Carrying a lower bound's operators from one geometry to the next: one C–C π bond and one Si–C σ bond of vinylsilane

Vinylsilane (C₂H₆Si, SMILES C=C[SiH3], with its heavy atoms numbered from the left). Bond lengths in Å: C1–C2 1.32; C2–Si 1.88. We keep 4 electrons in 4 atom-centred combinations of RHF/6-31G* orbitals, and freeze the other 28. They are 1 = sp(C2→Si), 2 = sp(Si→C2), 3 = p(C1), 4 = p(C2).

Let a_p and b_p remove an up and a down electron from orbital p, and E_pq = a_p†a_q + b_p†b_q. Then H = Σ h_pq E_pq + ½ Σ (pq|rs) (E_pq E_rs − δ_qr E_ps) is defined by these rounded integrals, with h_pq = h_qp and (pq|rs) = (qp|rs) = (rs|pq). Any others are set to zero. That can drop small repulsion integrals, apart from their mean field, which we add to h. With that and the rounding, this H is only a model of the active space. Energies are in millihartree.
h11 = −1850, h22 = −1154, h33 = −1214, h44 = −1617, h12 = −364, h34 = −126
(11|11) = 757, (11|22) = 391, (11|33) = 302, (11|44) = 577, (22|22) = 449, (22|33) = 204, (22|44) = 309, (33|33) = 597, (33|44) = 335, (44|44) = 605
(12|12) = 20, (13|13) = 2, (14|14) = 60, (24|24) = 6, (34|34) = 7
(11|12) = 26, (11|34) = −21, (22|12) = 34, (22|34) = −2, (33|12) = 7, (33|34) = −14, (44|12) = 10, (44|34) = −15
(13|14) = −7, (14|23) = 3, (14|24) = 6, (23|24) = 2

E₀ is the lowest energy of this finite-basis H for 4 electrons with total spin 0. ⟨H⟩ is linear in the moments γ_pq = ⟨E_pq⟩ and Γ(pq|rs) = ⟨E_pq E_rs⟩ − δ_qr γ_ps, the spin-free one- and two-electron reduced density matrices (RDMs). As H is real, we can take the state to be real, with γ_pq = γ_qp and Γ(pq|rs) = Γ(rs|pq) = Γ(qp|sr). Minimizing ⟨H⟩ over all values of the moments that meet a chosen set of necessary conditions is a semidefinite program, and gives a lower bound (the variational 2-RDM method, or bootstrap).

Our operators are the excitations E_pq, the triplet excitations M_pq = √6 b_p†a_q, the singlet pairs S_pq = b_q a_p + b_p a_q, the triplet pairs T_pq = √6 a_q a_p, the hole pairs S† and T†, and c_p = √2 a_p and c†. The square roots only clear fractions. Averaging a state over all directions of its spin leaves γ and Γ unchanged, so we always do so, for trial states too. Then γ and Γ determine the averages of our operators' products. Normal ordering gives
⟨E_pq†E_rs⟩ = δ_pr γ_qs + Γ(qp|rs)
⟨M_pq†M_rs⟩ = 3δ_pr γ_qs − Γ(qp|rs) − 2Γ(qs|rp)
⟨S_pq†S_rs⟩ = Γ(pr|qs) + Γ(ps|qr)
⟨T_pq†T_rs⟩ = Γ(pr|qs) − Γ(ps|qr)
For holes, add 2δ_pq w_rs + 2δ_rs w_pq − δ_ps w_rq − δ_rq w_ps to each Γ(pq|rs), where w = δ − γ.

The N-representability conditions that we impose are:
- Sum rules, two for the number of electrons and one for the total spin: Σ γ_pp = 4, Σ_r Γ(pq|rr) = 3γ_pq and Σ_r Γ(pr|rq) = 0.
- Box bounds: 0 ≤ γ_pp ≤ 2, 0 ≤ Γ(pp|qq) ≤ 4, and any other γ is within ±1 and Γ within ±2.
- ⟨A†A⟩ ≥ 0 for each single operator A above.
- The square O†O has ⟨O†O⟩ ≥ 0 for every real combination O of the operators in a chosen basis, so that their moment matrix ⟨A†B⟩ is positive semidefinite. It has a block for each type of operator, and the constant 1 counts as type E. Complete blocks give the P (S, T), Q (S†, T†) and G (E, M) conditions.

This H is small enough to diagonalize, so we do that first. To make a trial state, we take the main kets of the exact lowest state, and optimize and round their amplitudes. This trial state, which we don't normalize, gives an upper bound. In its kets, pq creates the singlet pair a_p†b_q† + a_q†b_p†, and pp creates a_p†b_p†.
ψ = 50|11 34⟩ + 44|12 34⟩ + 37|11 33⟩ + 32|11 44⟩ + 31|12 44⟩ + 27|12 33⟩ + 26|22 34⟩ + 21|22 44⟩ + 14|22 33⟩ + 2|14 23⟩
Its energy is U ≈ −4521.074, and its correlation energy, counted from the determinant of its most occupied natural orbitals, is 36. The orbitals hold 1.27, 0.73, 0.98 and 1.02 electrons. By the gap we mean U minus the lower bound, and by a gain or loss a rise or fall of the lower bound. We also solve with complete blocks beforehand, and use that bound and E₀ to judge our progress and decide when to stop.

We start with an empty basis. The bound is then −5308.

At each step we look for single operators or small groups that would rule out the current minimizer, and shortlist them, mainly by cheap estimates that use ψ. We try each candidate by solving again, and keep the one that raises the bound most per operator. Those that we show or work through are picked afterwards: the winner, and a sample that favours large gains and violations. Choices are made before rounding, and ties or very near ties are broken arbitrarily. Gains, losses and computed bounds follow from the rounded gaps, so a very small gain or loss shows as zero. Moments, matrix entries, weights and other diagnostics are each rounded from unrounded values, so they can disagree in the last digits, or show as zero when small. Numbers are computed in floating point unless they are called proved. Proved bounds are rounded outwards, and the windows between them come from the printed numbers, as do percentages. By the minimizer we mean the optimal moments, taken near their analytic centre if they aren't unique.

The dual solution is a certificate: it writes ⟨H⟩ as the bound plus nonnegative terms, such as weighted squares. A term's slack is its value in ψ, so the slacks add up to the gap and show where the bound, or ψ, falls short. In a tight certificate, an operator's square can therefore have a large weight only if the operator nearly annihilates ψ. A certificate's split into squares isn't unique, so squares that we quote in different places can come from different splits.

Step 1. The gap is 787. We try 22 candidates, and show 9.
(a) The minimizer has Γ(11|33) = 2 (1.28 in ψ), Γ(11|11) = 0 (0.73 in ψ), γ11 = 1, γ33 = 1 and Γ(33|33) = 0. For O = E11 − E33,
⟨O†O⟩ = [γ11 + Γ(11|11)] + [γ33 + Γ(33|33)] − 2Γ(11|33) = 1.00 + 1.00 − 4.00 = −2.00, against 0.72 in ψ.
Adding E11 and E33 gains 77.
(b) The minimizer has Γ(24|24) = −2 (0.00 in ψ; coefficient 6 in ⟨H⟩, counting every term with this moment) and Γ(12|12) = −2 (0.38 in ψ; coefficient 20 in ⟨H⟩). For A = S22†, B = S44†, C = S11† and D = S12†,
⟨A†A⟩ = 4 − 4γ22 + 2Γ(22|22) = 0
⟨A†B⟩ = 2Γ(24|24) = −4, ⟨B†B⟩ = 4 − 4γ44 + 2Γ(44|44) = 0
⟨A†C⟩ = 2Γ(12|12) = −4, ⟨B†C⟩ = 2Γ(14|14) = −4, ⟨C†C⟩ = 4 − 4γ11 + 2Γ(11|11) = 0
⟨A†D⟩ = −2γ12 + 2Γ(12|22) = −6, ⟨B†D⟩ = 2Γ(14|24) = −4, ⟨C†D⟩ = −2γ12 + 2Γ(11|12) = 0, ⟨D†D⟩ = 2 − γ11 − γ22 + Γ(11|22) + Γ(12|21) = 2
So O = A + 0.9B + 0.7C + 0.7D has ⟨O†O⟩ = −30, against 1.3 in ψ.
Adding S11†, S12†, S22† and S44† would constrain Γ(14|14), Γ(12|12), Γ(12|22), γ12 and 2 more, whose box-bound terms have slack 120 + 48 + 37 + 32 + 36 = 273. They gain 318.
(c) The minimizer has Γ(12|12) = −2 (0.38 in ψ; coefficient 20 in ⟨H⟩), γ22 = 1 and Γ(22|22) = 0. For O = S11† + S22†,
⟨O†O⟩ = [4 − 4γ11 + 2Γ(11|11)] + [4 − 4γ22 + 2Γ(22|22)] + 4Γ(12|12) = 0.00 + 0.00 − 8.00 = −8.00, against 3.4 in ψ.
Adding S11† and S22† would constrain Γ(12|12), whose box-bound term has slack 48. They gain 40.
Gains from other candidates: M21 and M22 → 47; M23 and M24 → 58; S11 and S22 → 40; S11 and S44 → 120; S11† and S44† → 120; S12†, S22† and S44† → 83.
We keep S11†, S12†, S22† and S44†. The operator S22† + 1.3 S12† puts an electron into the bonding combination of sp(Si→C2) and sp(C2→Si), φ2 + 1.3φ1 (where φ_p is orbital p), which already holds 1.98 electrons. So its square averages to only 0.028 in ψ, against 1.5 for S22† alone. The new certificate has S22† in the square of S22† + 0.34 S12† + 0.14 S11† + 0.04 S44†, with weight 35, and its cross terms with S22† supply 48 of the coefficient 68 of Γ(12|22) in ⟨H⟩.

Step 2. The gap is 469. We try 22 candidates, and show 9.
Terms with most slack, taking at most one from each block: the square of S33† with weight 84 has 56; the square of S22† + 0.99 S11† + 0.44 S12† + 0.28 S44† with weight 24 has 46.
(a) The minimizer has Γ(13|14) = 2 (0.00 in ψ; coefficient −14 in ⟨H⟩), γ11 = 1.05, γ33 = 1, γ44 = 1.00, Γ(11|11) = 0.11, Γ(33|44) = 0.99 and Γ(34|43) = 0.99. For O = S11† − 0.8 S34†,
⟨O†O⟩ = [4 − 4γ11 + 2Γ(11|11)] + 0.64[2 − γ33 − γ44 + Γ(33|44) + Γ(34|43)] − 3.2Γ(13|14) = 0.02 + 1.27 − 6.40 = −5.11, against 1.3 in ψ.
Adding S34† would constrain Γ(13|14), γ34, Γ(14|23), Γ(23|24) and Γ(34|44), whose box-bound terms have slack 28 + 21 + 12 + 8 + 3 = 72. It gains 38.
(b) The minimizer has Γ(12|44) = −0.61 (0.97 in ψ; coefficient 20 in ⟨H⟩) and Γ(14|42) = −2 (−0.48 in ψ; coefficient 12 in ⟨H⟩). For A = M42 and B = M41,
⟨A†A⟩ = 3γ22 − 2Γ(22|44) − Γ(24|42) = 0
⟨A†B⟩ = 3γ12 − 2Γ(12|44) − Γ(14|42) = 6.22, ⟨B†B⟩ = 3γ11 − 2Γ(11|44) − Γ(14|41) = 3.01
So O = A − 0.8B has ⟨O†O⟩ = −8.0, against 0.05 in ψ.
Adding M41 and M42 would constrain γ12 and Γ(14|42), whose box-bound terms have slack 31 + 18 = 49. They gain 25.
Gains from other candidates: E11 and E33 → 72; E32, E41 and E42 → 62; E32 and E42 → 41; M22 and M34 → 52; M23 and M24 → 52; S23 and S24 → 42; S33† → 18.
We keep S34†, which puts a singlet pair into p(C1) and p(C2).

In tables, O combines the new operators, and perhaps some already in the basis, so that its square has a negative average at the minimizer.

Steps 3 to 18, showing only what we keep:
step | gap | add | O | ⟨O†O⟩ | in ψ | gain
3 | 431 | E11, E33 | E11 − E33 | −1.8 | 0.72 | 71
4 | 360 | E34, E43 | E34 − 0.9 E33 + 0.8 E43 | −10 | 1.2 | 89
5 | 271.2 | E44 | E44 − 0.8 E43 | −0.76 | 0.17 | 50.2
6 | 221.0 | S33† | S11† + S33† | −7.6 | 1.1 | 23.7
7 | 197.3 | E12 | E12 − 0.8 E33 | −1.7 | 0.61 | 23.5
8 | 173.8 | M23, M24 | M24 − 0.9 M23 | −4.5 | 0.25 | 38.4
9 | 135.4 | M13 | M13 + 0.8 M23 | −2.8 | 0.05 | 19.6
10 | 115.8 | M42 | M13 − M42 | −3.2 | 2.0 | 14.4
11 | 101.4 | S13†, S14†, S23†, S24† | S13† + 0.9 S24† + 0.7 S14† + 0.5 S23† | −2.8 | 0.35 | 62.9
12 | 38.5 | 1 | E11 − E12 + 0.4 E44 − 0.6 | −0.055 | 0.054 | 16.0
13 | 22.48 | E21 | E12 + 0.8 E44 + 0.6 E21 − 0.5 E43 − 1.9 | −0.25 | 0.10 | 9.22
14 | 13.26 | M41 | M42 − 0.9 M13 − 0.8 M24 − 0.8 M41 | −1.7 | 0.29 | 3.89
15 | 9.37 | M32 | M32 + 0.8 M23 − 0.8 M24 + 0.6 M41 | −1.0 | 0.35 | 1.87
16 | 7.50 | M31 | M32 + 0.8 M23 − 0.8 M24 − 0.8 M31 | −0.40 | 0.20 | 0.84
17 | 6.66 | M34, M44 | M34 + 0.7 M44 | −0.092 | 0.0076 | 1.55
18 | 5.11 | M33 | M33 + M44 | −0.043 | 0.0048 | 0.71

With 28 operators added, the gap is 4.40. We stop here, and accept this gap against the 1.849 that complete blocks would leave. We try removing each operator in turn, but drop none.

The sum-of-squares certificate for the conditions that we chose, rounded to rational numbers and verified in exact arithmetic, proves E₀ ≥ −4525.48. These are some of its main squares:
weight | operator | slack
450 | E33 + 0.57 E44 + 0.4 E11 − 1.97 + … | 0.10
232 | E11 + 0.59 E44 − 0.54 E12 − 1.59 + … | 0.14
95 | S12† + 0.82 S11† + 0.46 S22† + 0.06 S44† + … | 0.71
70 | M44 + 0.83 M33 + 0.24 M34 | 0.31
The sum E33 + E44 counts the electrons in p(C1) and p(C2) together, and that number fluctuates much less than its parts: its variance is 0 in ψ, against 0.32 for E33 alone.
The operator E11 − 1.3 E12 takes an electron from the antibonding combination of sp(C2→Si) and sp(Si→C2), φ1 − 1.3φ2, which holds only 0.015 electrons. So its square averages to only 0.055 in ψ, against 2.0 for E11 alone.
The operator S12† + 0.8 S22† puts an electron into the bonding combination of sp(C2→Si) and sp(Si→C2), φ1 + 0.8φ2, which already holds 1.98 electrons. So its square averages to only 0.011 in ψ, against 1.1 for S12† alone.

With the trial state, we have proved −4525.48 ≤ E₀ ≤ −4521.07, a window of 4.41, or 12% of ψ's correlation energy. Our earlier diagonalization gave E₀ ≈ −4521.53, so the lower bound is off by 3.95 and the upper by 0.46.

The next geometry: one C–C π bond and one Si–C σ bond of vinylsilane with its C2–Si bond stretched to 2.65 Å. We number each geometry's orbitals to match the last as well as we can, by their names, integrals and mean-field density, and carry each operator over by those numbers. H now has these integrals:
h11 = −1604, h22 = −1019, h33 = −1167, h44 = −1463, h12 = −155, h34 = −131
(11|11) = 664, (11|22) = 297, (11|33) = 299, (11|44) = 545, (22|22) = 420, (22|33) = 173, (22|44) = 242, (33|33) = 603, (33|44) = 336, (44|44) = 608
(12|12) = 10, (13|13) = 2, (14|14) = 52, (24|24) = 2, (34|34) = 7
(11|12) = 4, (11|34) = −17, (22|12) = 14, (22|34) = −2, (33|34) = −12, (44|12) = −4, (44|34) = −12
(13|14) = −5, (14|24) = 3

As before, we first diagonalize H, solve with complete blocks, and make a trial state:
ψ = 50|12 34⟩ + 40|11 34⟩ + 32|11 33⟩ + 32|12 44⟩ + 31|12 33⟩ + 26|22 34⟩ + 23|11 44⟩ + 20|22 44⟩ + 14|22 33⟩ + 5|14 23⟩
Its energy is U ≈ −3799.163, and its correlation energy, counted from the determinant of its most occupied natural orbitals, is 54. The orbitals hold 1.14, 0.86, 1.01 and 0.99 electrons.

With the same 28 operators, the bound is −3809.88 and the gap is 10.72. This is what removing some of them would lose, for the last H and for this one:
operator | loss before | loss now
1 | 10.09 | 15.29
E12 | 4.13 | 6.34
E34 | 4.97 | 25.6
M33 | 0.71 | 0.53
M41 | 1.50 | 2.16
M44 | 2.26 | 1.28
S11† | 133.1 | 123.3
S22† | 6.36 | 11.96
S24† | 4.27 | 5.30
S33† | 8.22 | 13.52

Step 1. The gap is 10.72. We try 21 candidates, and show 11.
Slack in each block or other part of the certificate, leaving out any that rounds to zero: single operators 0.3, E 1.0, M 3.4, S† 6.0.
Terms with most slack: the square of S14† − 0.88 S23† − 0.55 S13† + 0.45 S24† with weight 22 has 2.7; the square of M13 + 0.94 M41 + 0.79 M32 + 0.45 M23 + … with weight 4.4 has 2.1; the square of E44 + 0.97 E11 + 0.63 E33 − 2.56 + … with weight 234 has 0.8.
(a) The minimizer has Γ(13|24) = −0.08 (0.00 in ψ; coefficient 0 in ⟨H⟩), Γ(14|23) = 0.06 (0.00 in ψ; coefficient 0 in ⟨H⟩), Γ(11|22) = 0.70, Γ(12|21) = 0.70, Γ(33|44) = 0.69 and Γ(34|43) = 0.69. For O = T12 + T34,
⟨O†O⟩ = [Γ(11|22) − Γ(12|21)] + [Γ(33|44) − Γ(34|43)] + 2[Γ(13|24) − Γ(14|23)] = 0.00 + 0.00 − 0.28 = −0.28, against 0.015 in ψ.
Adding T12 and T34 gains 0.29.
(b) The minimizer has Γ(14|32) = −0.20 (−0.42 in ψ; coefficient 0 in ⟨H⟩). For A = M21, B = M11 and C = M34,
⟨A†A⟩ = 3γ11 − 2Γ(11|22) − Γ(12|21) = 1.30
⟨A†B⟩ = −3Γ(11|12) = −1.67, ⟨B†B⟩ = 3γ11 − 3Γ(11|11) = 2.09
⟨A†C⟩ = −Γ(12|34) − 2Γ(14|32) = −0.49, ⟨B†C⟩ = −Γ(11|34) − 2Γ(13|41) = −0.01, ⟨C†C⟩ = 3γ44 − 2Γ(33|44) − Γ(34|43) = 0.88
So O = A + 0.7B + 0.5C has ⟨O†O⟩ = −0.29, against 0.22 in ψ.
Adding M11 and M21 gains 2.43, and separately they gain 0.30 and 1.41.
(c) The minimizer has Γ(33|34) = 0.472 (0.464 in ψ; coefficient −24 in ⟨H⟩) and Γ(34|34) = 0.299 (0.303 in ψ; coefficient 7 in ⟨H⟩). For A = M33, B = M43 and C = M34,
⟨A†A⟩ = 3γ33 − 3Γ(33|33) = 2.076
⟨A†B⟩ = −3Γ(33|34) = −1.4168, ⟨B†B⟩ = 3γ33 − 2Γ(33|44) − Γ(34|43) = 0.969
⟨A†C⟩ = 3γ34 − 3Γ(33|34) = 1.340, ⟨B†C⟩ = −3Γ(34|34) = −0.897, ⟨C†C⟩ = 3γ44 − 2Γ(33|44) − Γ(34|43) = 0.881
So O = A + 0.9B − 0.6C has ⟨O†O⟩ = −0.011, against 0.023 in ψ.
Adding M43 gains 0.11.
Gains from other candidates: E13, E14 and E23 → 0.36; E13, E14 and E24 → 0.59; M14 → 0.74; M21 → 1.41; M21 and M22 → 2.43; S11 and S12 → 0.21; S11, S34 and S44 → 1.51; T12† and T34† → 0.29.
We keep M21, which moves an electron from sp(C2→Si) to sp(Si→C2) and flips its spin. The new certificate has M21 in the square of M34 + 0.39 M44 − 0.25 M33 + 0.14 M21, with weight 22, and its cross terms with M21 supply −2.5 of the coefficient −8 of Γ(12|44) in ⟨H⟩.

Step 2. The gap is 9.31. We try 16 candidates, and show 10.
(a) The minimizer has Γ(11|12) = 0.571 (0.559 in ψ; coefficient 8 in ⟨H⟩) and Γ(11|22) = 0.687 (0.661 in ψ). For A = M21, B = M11 and C = M34,
⟨A†A⟩ = 3γ11 − 2Γ(11|22) − Γ(12|21) = 1.37
⟨A†B⟩ = −3Γ(11|12) = −1.713, ⟨B†B⟩ = 3γ11 − 3Γ(11|11) = 2.04
⟨A†C⟩ = −Γ(12|34) − 2Γ(14|32) = −0.17, ⟨B†C⟩ = −Γ(11|34) − 2Γ(13|41) = −0.01, ⟨C†C⟩ = 3γ44 − 2Γ(33|44) − Γ(34|43) = 0.87
So O = A + 0.8B + 0.2C has ⟨O†O⟩ = −0.10, against 0.039 in ψ.
Adding M11 gains 1.02.
(b) The minimizer has Γ(14|32) = −0.397 (−0.421 in ψ; coefficient 0 in ⟨H⟩) and Γ(12|34) = 0.97 (0.92 in ψ; coefficient 0 in ⟨H⟩). For A = M34, B = M21, C = M22 and D = M33,
⟨A†A⟩ = 3γ44 − 2Γ(33|44) − Γ(34|43) = 0.87
⟨A†B⟩ = −Γ(12|34) − 2Γ(14|32) = −0.173, ⟨B†B⟩ = 3γ11 − 2Γ(11|22) − Γ(12|21) = 1.37
⟨A†C⟩ = −Γ(22|34) − 2Γ(23|42) = 0.018, ⟨B†C⟩ = 3γ12 − 3Γ(12|22) = 1.65, ⟨C†C⟩ = 3γ22 − 3Γ(22|22) = 2.06
⟨A†D⟩ = 3γ34 − 3Γ(33|34) = 1.323, ⟨B†D⟩ = −Γ(12|33) − 2Γ(13|32) = 0.07, ⟨C†D⟩ = −Γ(22|33) − 2Γ(23|32) = 0.22, ⟨D†D⟩ = 3γ33 − 3Γ(33|33) = 2.08
So O = A + 0.9B − 0.6C − 0.6D has ⟨O†O⟩ = −0.15, against 0.033 in ψ.
Adding M22 gains 1.02.
Gains from other candidates: M12 → 0.63; M14 → 0.66; M43 → 0.99; S11, S33 and S34 → 0.91; S12 and S22 → 0.10; S33 and S34 → 0.07; T12 and T34 → 0.48; T12† and T34† → 0.48.
We keep M11, which flips the spin in sp(C2→Si). The operator M11 + 0.9 M21 puts an electron into the bonding combination of sp(C2→Si) and sp(Si→C2), φ1 + 0.9φ2, which already holds 1.93 electrons. So its square averages to only 0.14 in ψ, against 2.0 for M11 alone. The new certificate has M11 in the square of M21 + 0.83 M11 + 0.09 M34 − 0.06 M44 + …, with weight 23, and its cross terms with M11 supply −7.3 of the coefficient −10 of Γ(13|41) in ⟨H⟩.

Step 3. The gap is 8.29. We try 14 candidates, and show 7.
The off-diagonal moments that lower the minimizer's energy most, relative to ψ, are Γ(14|41) = −0.68 (−0.62 in ψ; coefficient 52 in ⟨H⟩), Γ(14|14) = −0.05 (0.00 in ψ; coefficient 52 in ⟨H⟩) and Γ(13|14) = 0.06 (0.00 in ψ; coefficient −10 in ⟨H⟩).
add | O | ⟨O†O⟩ | in ψ | gain
E14, E23, E32 | E14 + 0.8 E23 − 0.2 E32 | −0.14 | 0.051 | 1.11
E32, E41 | E32 + 0.8 E41 | −0.12 | 0.036 | 0.99
M14 | M13 + M32 + M41 − 0.8 M14 | −0.27 | 0.58 | 0.17
M43 | M43 − 0.9 M21 − 0.7 M11 − 0.6 M44 | −0.057 | 0.061 | 0.77
S11, S12, S44 | S11 − 0.8 S12 + 0.2 S44 | −0.021 | 0.038 | 0.16
T12, T34 | T12 + T34 | −0.23 | 0.015 | 0.12
T13†, T24† | T13† − 0.9 T24† | −0.12 | 0.21 | 0.14
We keep M43, which moves an electron from p(C1) to p(C2) and flips its spin. The operator M43 + M33 puts an electron into the bonding combination of p(C2) and p(C1), φ4 + φ3, which already holds 1.92 electrons. So its square averages to only 0.25 in ψ, against 1.0 for M43 alone. The new certificate has M43 in the square of M43 − 0.99 M34 − 0.71 M44 + 0.6 M33 + …, with weight 14, and its cross terms with M43 supply −59 of the coefficient −262 of γ34 in ⟨H⟩.

Step 4. The gap is 7.52. We try 13 candidates, and show 8.
Terms with most slack: the square of M13 + 0.98 M41 + 0.67 M32 + 0.47 M24 + … with weight 4.3 has 2.1; the square of S14† − 0.95 S23† − 0.1 S13† + … with weight 12 has 1.1.
add | O | ⟨O†O⟩ | in ψ | gain
E14, E23 | E14 + 0.8 E23 | −0.093 | 0.036 | 1.04
E32, E41 | E32 + 0.8 E41 | −0.094 | 0.036 | 1.04
M12 | M11 − 0.8 M12 + 0.7 M21 − 0.2 M43 | −0.029 | 0.021 | 0.38
M14 | M14 + M24 + M31 − 0.9 M32 | −0.28 | 0.43 | 0.26
S11, S34, S44 | S44 − 0.6 S34 + 0.2 S11 | −0.023 | 0.048 | 0.68
T12, T34 | T12 + T34 | −0.23 | 0.015 | 0.18
T13, T24 | T24 − 0.9 T13 | −0.039 | 0.21 | 0.03
T12†, T34† | T12† + T34† | −0.23 | 0.015 | 0.18
We keep E14 and E23. To see why E14 and E23 go together, note that E14|12 44⟩ = −E23|11 34⟩. These kets have amplitudes 32 and 40 in ψ, so they cancel in E14 + 0.8 E23. Its square averages to 0.036 in ψ, against 0.37 for E14 alone. The new certificate has E23 in the square of E14 + 0.83 E23, with weight 17.

With 5 operators added, the gap is 6.48. We stop here, and accept this gap against the 2.952 that complete blocks would leave. We try removing each operator in turn, and drop S23†, which adds little. The gap is then 6.58.

The sum-of-squares certificate for the conditions that we chose, rounded to rational numbers and verified in exact arithmetic, proves E₀ ≥ −3805.75. These are some of its main squares:
weight | operator | slack
425 | E33 + 0.45 E44 + 0.29 E11 − 1.71 + … | 0.3
155 | E44 + 0.93 E11 − 0.35 E12 − 1.84 + … | 0.5
64 | S11† + 0.65 S12† + 0.2 S44† + 0.17 S22† + … | 1.0
38 | M33 − 0.63 M34 + 0.58 M43 − 0.21 M21 + … | 0.7

With the trial state, we have proved −3805.75 ≤ E₀ ≤ −3799.16, a window of 6.59, or 12% of ψ's correlation energy. Our earlier diagonalization gave E₀ ≈ −3799.48, so the lower bound is off by 6.27 and the upper by 0.32.

The next geometry: one C–C π bond and one Si–C σ bond of vinylsilane with its C2–Si bond stretched to 3.90 Å. H now has these integrals:
h11 = −1423, h22 = −803, h33 = −1126, h44 = −1358, h12 = −40, h34 = −137
(11|11) = 595, (11|22) = 196, (11|33) = 297, (11|44) = 520, (22|22) = 371, (22|33) = 135, (22|44) = 168, (33|33) = 606, (33|44) = 336, (44|44) = 613
(12|12) = 5, (13|13) = 2, (14|14) = 44, (34|34) = 7
(11|12) = −7, (11|34) = −13, (33|12) = −5, (33|34) = −11, (44|12) = −10, (44|34) = −11
(13|14) = −4

As before, we first diagonalize H, solve with complete blocks, and make a trial state:
ψ = 50|12 34⟩ + 31|12 33⟩ + 30|12 44⟩ + 20|11 34⟩ + 17|11 33⟩ + 14|22 34⟩ + 12|22 44⟩ + 11|11 44⟩ + 7|14 23⟩ + 7|22 33⟩
Its energy is U ≈ −3325.454, and its correlation energy, counted from the determinant of its most occupied natural orbitals, is 99. The orbitals hold 1.04, 0.96, 1.01 and 0.99 electrons.

With the same 32 operators, the bound is −3334.46 and the gap is 9.01. This is what removing some of them would lose, for the last H and for this one:
operator | loss before | loss now
E23 | 2.32 | 1.43
E33 | 11.69 | 19.63
E43 | 5.84 | 9.90
E44 | 26.0 | 30.3
M13 | 2.13 | 0.16
M24 | 2.32 | 2.63
M33 | 0.24 | 0.29
M41 | 2.02 | 1.07
S14† | 0.78 | 0.26
S33† | 0.72 | 0.54

Step 1. The gap is 9.01. We try 20 candidates, and show 10.
(a) The minimizer has Γ(14|24) = 0.13 (0.00 in ψ; coefficient 0 in ⟨H⟩) and Γ(13|14) = 0.12 (0.00 in ψ; coefficient −8 in ⟨H⟩). For A = M13, B = M14, C = M42 and D = M41,
⟨A†A⟩ = 3γ33 − 2Γ(11|33) − Γ(13|31) = 1.22
⟨A†B⟩ = 3γ34 − 2Γ(11|34) − Γ(13|41) = 1.27, ⟨B†B⟩ = 3γ44 − 2Γ(11|44) − Γ(14|41) = 1.70
⟨A†C⟩ = −Γ(13|24) − 2Γ(14|23) = 0.13, ⟨B†C⟩ = −3Γ(14|24) = −0.39, ⟨C†C⟩ = 3γ22 − 2Γ(22|44) − Γ(24|42) = 1.21
⟨A†D⟩ = −3Γ(13|14) = −0.35, ⟨B†D⟩ = −3Γ(14|14) = 0.34, ⟨C†D⟩ = 3γ12 − 2Γ(12|44) − Γ(14|42) = 0.96, ⟨D†D⟩ = 3γ11 − 2Γ(11|44) − Γ(14|41) = 1.84
So O = A − 0.9B − 0.8C + 0.7D has ⟨O†O⟩ = −0.78, against 0.80 in ψ.
Adding M14 gains 1.08.
(b) The minimizer has Γ(14|14) = −0.11 (0.00 in ψ; coefficient 44 in ⟨H⟩), Γ(13|14) = 0.12 (0.00 in ψ; coefficient −8 in ⟨H⟩), Γ(11|11) = 0.17, Γ(33|44) = 0.70, Γ(34|43) = 0.69, Γ(34|44) = 0.44 and Γ(44|44) = 0.29. For O = S44 + 0.7 S11 − 0.7 S34,
⟨O†O⟩ = 2Γ(44|44) + 0.98Γ(11|11) + 0.49[Γ(33|44) + Γ(34|43)] + 2.8Γ(14|14) − 2.8Γ(34|44) − 1.96Γ(13|14) = 0.58 + 0.17 + 0.68 − 0.31 − 1.23 − 0.24 = −0.35, against 0.17 in ψ.
Adding S11, S34 and S44 gains 2.70.
Gains from other candidates: E13, E32 and E41 → 2.42; E32 and E41 → 0.65; E41 → 0.52; S11, S33 and S34 → 1.95; S13 and S14 → 0.35; S23† → 0.68; T12 and T34 → 0.09; T12† and T34† → 0.09.
We keep M14, which moves an electron from p(C2) to sp(C2→Si) and flips its spin. Note that M13|12 33⟩ = M14|12 34⟩. These kets have amplitudes 31 and 50 in ψ, so they cancel in M13 − 0.62 M14. Its square averages to 0.27 in ψ, against 1.3 for M13 alone. The new certificate has M14 in the square of M13 − 0.92 M14 − 0.45 M42 − 0.3 M24 + …, with weight 3.0, and its cross terms with M14 supply −3.3 of the coefficient −20 of Γ(12|44) in ⟨H⟩.

Step 2. The gap is 7.93. We try 18 candidates.
Slack by part: E 2.4, M 3.9, S† 1.6.
Terms with most slack: the square of E14 + 0.91 E23 with weight 8.9 has 1.5; the square of S11† + 0.3 S12† + 0.22 S44† + 0.06 S22† + … with weight 49 has 1.3.
Off the diagonal, the energy is lowered most by Γ(14|14) = −0.08 (0.00 in ψ; coefficient 44 in ⟨H⟩), Γ(14|41) = −0.71 (−0.63 in ψ; coefficient 44 in ⟨H⟩) and Γ(13|14) = 0.07 (0.00 in ψ; coefficient −8 in ⟨H⟩).
As a check, we then solve for each operator not yet in block E, with these gains: E13 → 0.80; E22 → 0.00; E24 → 0.17; E31 → 0.19; E32 → 0.01; E41 → 0.15; E42 → 0.05.
And for each not yet in block M: M12 → 0.19; M22 → 0.00.
And for each not yet in block S†: S23† → 0.44.
The best of these is also the best of our candidates. We keep E13, which moves an electron from p(C1) to sp(C2→Si). Note that E14|12 44⟩ = E13|12 34⟩. These kets have amplitudes 30 and 50 in ψ, so they cancel in E14 − 0.6 E13. Its square averages to 0.060 in ψ, against 0.35 for E14 alone. The new certificate has E13 in the square of E14 + 0.5 E23 − 0.37 E13, with weight 20.

With 2 operators added, the gap is 7.13. We stop here, and accept this gap against the 3.25 that complete blocks would leave. We try removing each operator in turn, and drop M32, S13†, S14† and S24†, which add little. The gap is then 7.27.

The sum-of-squares certificate for the conditions that we chose, rounded to rational numbers and verified in exact arithmetic, proves E₀ ≥ −3332.73. These are some of its main squares:
weight | operator | slack
367 | E33 + 0.68 E44 + 0.44 E11 − 2.07 + … | 0.4
165 | E44 + 0.83 E11 − 0.33 E43 − 1.77 + … | 0.7
34 | M34 + 0.51 M44 − 0.3 M33 − 0.27 M43 + … | 0.7
22 | M43 − 0.57 M44 + 0.13 M11 + 0.11 M33 + … | 0.6

With the trial state, we have proved −3332.73 ≤ E₀ ≤ −3325.45, a window of 7.28, or 7.4% of ψ's correlation energy. Our earlier diagonalization gave E₀ ≈ −3325.57, so the lower bound is off by 7.16 and the upper by 0.12.

Here is a summary, with the gap that each H has if we give it the final basis, or complete blocks:
C2–Si in Å | gap at first | added | dropped | kept | gap then | with the final basis | with complete blocks
1.88 | 787 | 28 | 0 | 28 | 4.40 | 4.47 | 1.849
2.65 | 10.72 | 5 | 1 | 32 | 6.58 | 6.92 | 2.952
3.9 | 9.01 | 2 | 4 | 30 | 7.27 | 7.27 | 3.25